Four estimates tested against bounds for the quantum dimer model on a graph of twelve sites and 16 bonds

The bonds ⟨ij⟩ are 1–2, 1–3, 2–4, 3–4, 3–5, 4–6, 5–6, 5–7, 6–8, 6–9, 7–9, 7–10, 8–11, 9–11, 9–12, 10–12. The states are the coverings of all sites by disjoint bonds. Each way of re-pairing two dimers has amplitude −t, and adds v to the energy of the covering that allows it. On which side of the lowest eigenvalue E₀ do the usual estimates from three moments of a state φ fall?
  (a) t = 2; v = 1; φ is built from a configuration of lowest energy
  (b) t = 1; v = 2; φ is built from a configuration of lowest energy

Bounds are rounded outwards (lower ones down, upper ones up), while estimates and Ritz values are rounded to the nearest. Percentages come from the rounded numbers as printed.

(a) No off-diagonal element is positive, so by Perron–Frobenius some ground state is nonnegative and has every symmetry. The amplitudes are ψ₁ on [1–2 3–4 5–6 7–9 8–11 10–12], ψ₂ on [1–2 3–4 5–6 7–10 8–11 9–12], ψ₃ on [1–2 3–4 5–7 6–8 9–11 10–12], ψ₄ on [1–2 3–4 5–7 6–9 8–11 10–12], ψ₅ on [1–2 3–5 4–6 7–9 8–11 10–12], ψ₆ on [1–2 3–5 4–6 7–10 8–11 9–12], ψ₇ on [1–3 2–4 5–6 7–9 8–11 10–12], ψ₈ on [1–3 2–4 5–6 7–10 8–11 9–12], ψ₉ on [1–3 2–4 5–7 6–8 9–11 10–12], ψ₁₀ on [1–3 2–4 5–7 6–9 8–11 10–12]. On the amplitudes, H acts as
  (Hψ)₁ = 4ψ₁ − 2ψ₂ − 2ψ₄ − 2ψ₅ − 2ψ₇
  (Hψ)₂ = −2ψ₁ + 3ψ₂ − 2ψ₆ − 2ψ₈
  (Hψ)₃ = 2ψ₃ − 2ψ₄ − 2ψ₉
  (Hψ)₄ = −2ψ₁ − 2ψ₃ + 3ψ₄ − 2ψ₁₀
  (Hψ)₅ = −2ψ₁ + 2ψ₅ − 2ψ₆
  (Hψ)₆ = −2ψ₂ − 2ψ₅ + 2ψ₆
  (Hψ)₇ = −2ψ₁ + 3ψ₇ − 2ψ₈ − 2ψ₁₀
  (Hψ)₈ = −2ψ₂ − 2ψ₇ + 2ψ₈
  (Hψ)₉ = −2ψ₃ + 2ψ₉ − 2ψ₁₀
  (Hψ)₁₀ = −2ψ₄ − 2ψ₇ − 2ψ₉ + 3ψ₁₀

φ = (0, 0, 1, 0, 0, 0, 0, 0, 0, 0) has Hφ = (0, 0, 2, −2, 0, 0, 0, 0, −2, 0) and H²φ = (4, 0, 12, −10, 0, 0, 0, 0, −8, 8). Its means of H, H² and H³ are 2, 12, 60, so its energy is η = 2, with variance σ² = 8 and third central moment κ = 4. In the span of φ and Hφ, the Ritz values are η + y ± √(y² + σ²) with y = κ/(2σ²), here 9/4 ± √(1/16 + 8) ≈ −0.589, 5.089, and φ's squared overlap with the lower state is p = [1 + y/√(y² + σ²)]/2 ≈ 0.544.

For any positive ψ, the lowest level is a weighted average of the entry-by-entry ratios Hψ/ψ, as the overlap of ψ with that nonnegative ground state shows. So the least ratio is a lower bound (Barta), while ⟨H⟩ is an upper bound. ψ = (48, 41, 31, 42, 34, 32, 44, 36, 31, 41) gives Hψ = (−130, −109, −84, −114, −92, −86, −118, −98, −82, −111), with ratios of about −2.71, −2.66, −2.71, −2.71, −2.71, −2.69, −2.68, −2.72, −2.65, −2.71. The least gives E₀ ≥ −49/18 ≥ −2.7223, and ⟨H⟩ = (−6240 − 4469 − 2604 − 4788 − 3128 − 2752 − 5192 − 3528 − 2542 − 4551)/(2304 + 1681 + 961 + 1764 + 1156 + 1024 + 1936 + 1296 + 961 + 1681) ≤ −2.6953.

Hence −2.7223 ≤ E₀ ≤ −2.6953, a gap of 0.58% of the trial energy's depth below the best unsymmetrized configuration (at 2). Numerically (uncertified) E₀ ≈ −2.6954, so the lower bound has over 99% of the slack.

Set against that enclosure, the estimates from φ (with the Ritz values and p unrounded) are
  Weinstein, η − σ: −0.828, above E₀
  Temple, η − σ²/(β − η) with the upper Ritz value for β: −0.589, above E₀
  Davidson, which multiplies the lower Ritz value's gain on η by 2 − p: −1.770, above E₀
  connected moments, η − σ⁴/κ: −14.000, below E₀
Temple's formula has returned the lower Ritz value, an upper bound: it needs a β that is at most the second level. Weinstein's interval η ± σ always holds some level, but here not the lowest.

(b) Now
  (Hψ)₁ = 8ψ₁ − ψ₂ − ψ₄ − ψ₅ − ψ₇
  (Hψ)₂ = −ψ₁ + 6ψ₂ − ψ₆ − ψ₈
  (Hψ)₃ = 4ψ₃ − ψ₄ − ψ₉
  (Hψ)₄ = −ψ₁ − ψ₃ + 6ψ₄ − ψ₁₀
  (Hψ)₅ = −ψ₁ + 4ψ₅ − ψ₆
  (Hψ)₆ = −ψ₂ − ψ₅ + 4ψ₆
  (Hψ)₇ = −ψ₁ + 6ψ₇ − ψ₈ − ψ₁₀
  (Hψ)₈ = −ψ₂ − ψ₇ + 4ψ₈
  (Hψ)₉ = −ψ₃ + 4ψ₉ − ψ₁₀
  (Hψ)₁₀ = −ψ₄ − ψ₇ − ψ₉ + 6ψ₁₀

φ = (0, 0, 1, 0, 0, 0, 0, 0, 0, 0) has Hφ = (0, 0, 4, −1, 0, 0, 0, 0, −1, 0) and H²φ = (1, 0, 18, −10, 0, 0, 0, 0, −8, 2). Its means of H, H² and H³ are 4, 18, 90, so η = 4, with σ² = 2 and κ = 2. The Ritz values are 9/2 ± √(1/4 + 2) ≈ 3.000, 6.000, and p ≈ 0.667.

ψ = (18, 23, 40, 23, 35, 37, 19, 27, 40, 23) gives Hψ = (44, 56, 97, 57, 85, 90, 46, 66, 97, 56), with ratios of about 2.44, 2.43, 2.425, 2.48, 2.43, 2.43, 2.42, 2.44, 2.425, 2.43. The least gives E₀ ≥ 46/19 ≥ 2.4210, and ⟨H⟩ = (792 + 1288 + 3880 + 1311 + 2975 + 3330 + 874 + 1782 + 3880 + 1288)/(324 + 529 + 1600 + 529 + 1225 + 1369 + 361 + 729 + 1600 + 529) = 4280/1759 ≤ 2.4333.

Hence 2.4210 ≤ E₀ ≤ 2.4333, a gap of 0.79% of the trial energy's depth below the best unsymmetrized configuration (at 4). Numerically E₀ ≈ 2.4331, so the lower bound has 98% of the slack.

Set against that enclosure, the estimates from φ (with the Ritz values and p unrounded) are
  Weinstein: 2.586, above E₀
  Temple: 3.000, above E₀
  Davidson: 2.667, above E₀
  connected moments: 2.000, below E₀